The 2sσ level of FH⁹⁺ at R = 2.5 bohr

An electron in ℝ³ has H = −½Δ − 9/r_A − 1/r_B in atomic units, with A and B fixed 2.5 apart. In ξ = (r_A+r_B)/2.5 and η = (r_B−r_A)/2.5, 2sσ has axial angular momentum m = 0, one node in ξ and no node in η. We enclose the 2sσ eigenvalue E.

Bounds are rounded outwards (lower ones down, upper ones up). Gaps and percentages come from the printed numbers, unless stated otherwise.

At R = 0 the level is the 2s state of charge 10, at −25/2. At large R, 2sσ becomes A's n = 2 parabolic state with n₁ = 1, n₂ = 0, at −81/8. The multipole series −81/8 − 1/R + 1/(3R²) − 2/(27R³) estimates −10.47641, without proof.

With E = −(8/25)p², 2r_Ar_B(H−E) splits into
X = −∂(ξ²−1)∂ + p²(ξ²−1) − 25ξ on ξ > 1 and Y = −∂(1−η²)∂ + p²(1−η²) − 20η on |η| < 1.
Let α be X's second eigenvalue, and β Y's lowest. Both grow with p, and they cancel at the p of 2sσ. So any p and λ with α ≥ λ ≥ −β prove E ≥ −(8/25)p², and the reverse inequalities prove the reverse.

For a lower bound take p = 5.75 and λ = 8, and put ν = 25/2p = 50/23 and x = 11.5(ξ−1). Expand in Laguerre functions, f = e^(−x/2) Σ cₖLₖ(x). X is the diagonal 23(k+1/2) − ν(ν−1) − 25, plus D†D with D = x d/dx + x/2 − 27/23. D†D is a sum of squares that link neighbouring k. Dropping the squares that reach k ≥ 3 can only lower X − 8. It leaves a diagonal tail ≥ 44.9 and this form, exact in the proof and rounded here:
−24.05c₀² − 1.052c₁² + 21.95c₂² + (1.174c₀ + c₁)² + (0.1739c₁ + 2c₂)².
Gaussian elimination, here and below on the exact form, gives the pivots −22.7 (c₀), 0.0390 (c₁), 22.8 (c₂). Each negative one counts an eigenvalue under λ, and with one negative pivot, α ≥ 8.

On series Σ (2l+1)uₗPₗ(η) of Legendre polynomials, Y + 8 has the form Σ [(2l+1)(l²+l−12)uₗ² + 20(l+1)(uₗ−uₗ₊₁)² + 33.0625(l+1)(l+2)(uₗ−uₗ₊₂)²/(2l+3)]. Dropping the squares that reach l ≥ 8 leaves a tail ≥ 60 and this symmetric 8×8 band matrix:
l | diagonal | to l+1 | to l+2 | pivot
0 | 30.04 | −20 | −22.04 | 30.0
1 | 69.68 | −40 | −39.68 | 56.4
2 | 148.7 | −60 | −56.68 | 79.5
3 | 253.1 | −80 | −73.47 | 103
4 | 398.8 | −100 | −90.17 | 140
5 | 598.3 | −120 | −106.8 | 240
6 | 740.2 | −140 | – | 414
7 | 906.8 | – | – | 705
With no negative pivot, β ≥ −8 and E ≥ −(8/25)(5.75)² ≥ −10.58.

For an upper bound keep every square, but set the coefficients with k ≥ 3 or l ≥ 8 to zero, which can only raise α and β. At p = 5.7, λ = 7.8 and ν = 125/57, X − 7.8 gives
−24.02c₀² − 1.216c₁² + 21.58c₂² + (1.193c₀ + c₁)² + (0.1930c₁ + 2c₂)² + (−0.8070c₂)²,
with pivots −22.6 (c₀), −0.116 (c₁), 27.5 (c₂), so α < 7.8. Y + 7.8 gives Σ [(2l+1)(l²+l−12.2)uₗ² + 20(l+1)(uₗ−uₗ₊₁)² + 32.49(l+1)(l+2)(uₗ−uₗ₊₂)²/(2l+3)], which is about −76 at (u₀, u₁, u₂, u₃, u₄, u₅, u₆, u₇) = (25, 21, 15, 9, 5, 2, 1, 0). So β < −7.8 and E < −10.39.

Keeping N Laguerre and L Legendre terms, and tuning p, gives these bounds on E. The spreads are the distances between the two bounds on α, and on β, at the true p.
N | L | α spread | β spread | lower | upper | gap/(−E) | time
0 | 0 | – | – | −18.9 | none | – | 5 ms
3 | 2 | 0.0001 | 25 | −17.0 | −6.7 | 98% | 10 ms
3 | 4 | 0.0001 | 7 | −13.5 | −9.7 | 36% | 7 ms
3 | 6 | 0.0001 | 1 | −10.86 | −10.41 | 4.3% | 6 ms
3 | 8 | 0.0001 | 0.03 | −10.490 | −10.474 | 0.15% | 8 ms
3 | 10 | 0.0001 | 0.0005 | −10.47661 | −10.47634 | 0.0026% | 7 ms
4 | 12 | 1×10⁻⁶ | 3×10⁻⁶ | −10.4763750 | −10.4763731 | 1.8×10⁻⁵% | 9 ms
5 | 14 | 2×10⁻⁸ | 1×10⁻⁸ | −10.476373300 | −10.476373286 | 1.3×10⁻⁷% | 10 ms
The first row, with no squares, solves 6p + 12.5/p − 156.25/p² = 45. With long cuts but one whole group of squares omitted, the bound is −14.1 without p²(1−η²) (35% too low), −11.21 without 20(1−η) (7.0% too low) and −10.93 without D†D (4.3% too low).

Uncertified, the eigenfunctions of X and Y for 2sσ have ⟨ξ⟩ = 1.257, ⟨ξ²⟩ = 1.622, ⟨η⟩ = 0.918 and ⟨η²⟩ = 0.850. So ⟨1/r_A⟩ = (4/5)(1.257 + 0.918)/(1.622 − 0.850) = 2.25, ⟨1/r_B⟩ = (4/5)(1.257 − 0.918)/(1.622 − 0.850) = 0.351. Their unrounded values give ⟨−½Δ⟩ = 10.2 and, by the virial theorem, dE/dR = 0.12.

Changing B's charge at R = 2.5, cuts that reach a gap of 0.01% before rounding give:
Z_B | p | N | L | E
0 | 5.6 | 2 | 10 | [−10.126, −10.124]
0.25 | 5.6 | 3 | 10 | [−10.213, −10.212]
0.5 | 5.7 | 3 | 10 | [−10.301, −10.300]
0.75 | 5.7 | 3 | 10 | [−10.389, −10.388]
1 | 5.7 | 3 | 10 | [−10.477, −10.476]
1.25 | 5.7 | 3 | 10 | [−10.565, −10.564]
1.5 | 5.8 | 3 | 10 | [−10.653, −10.652]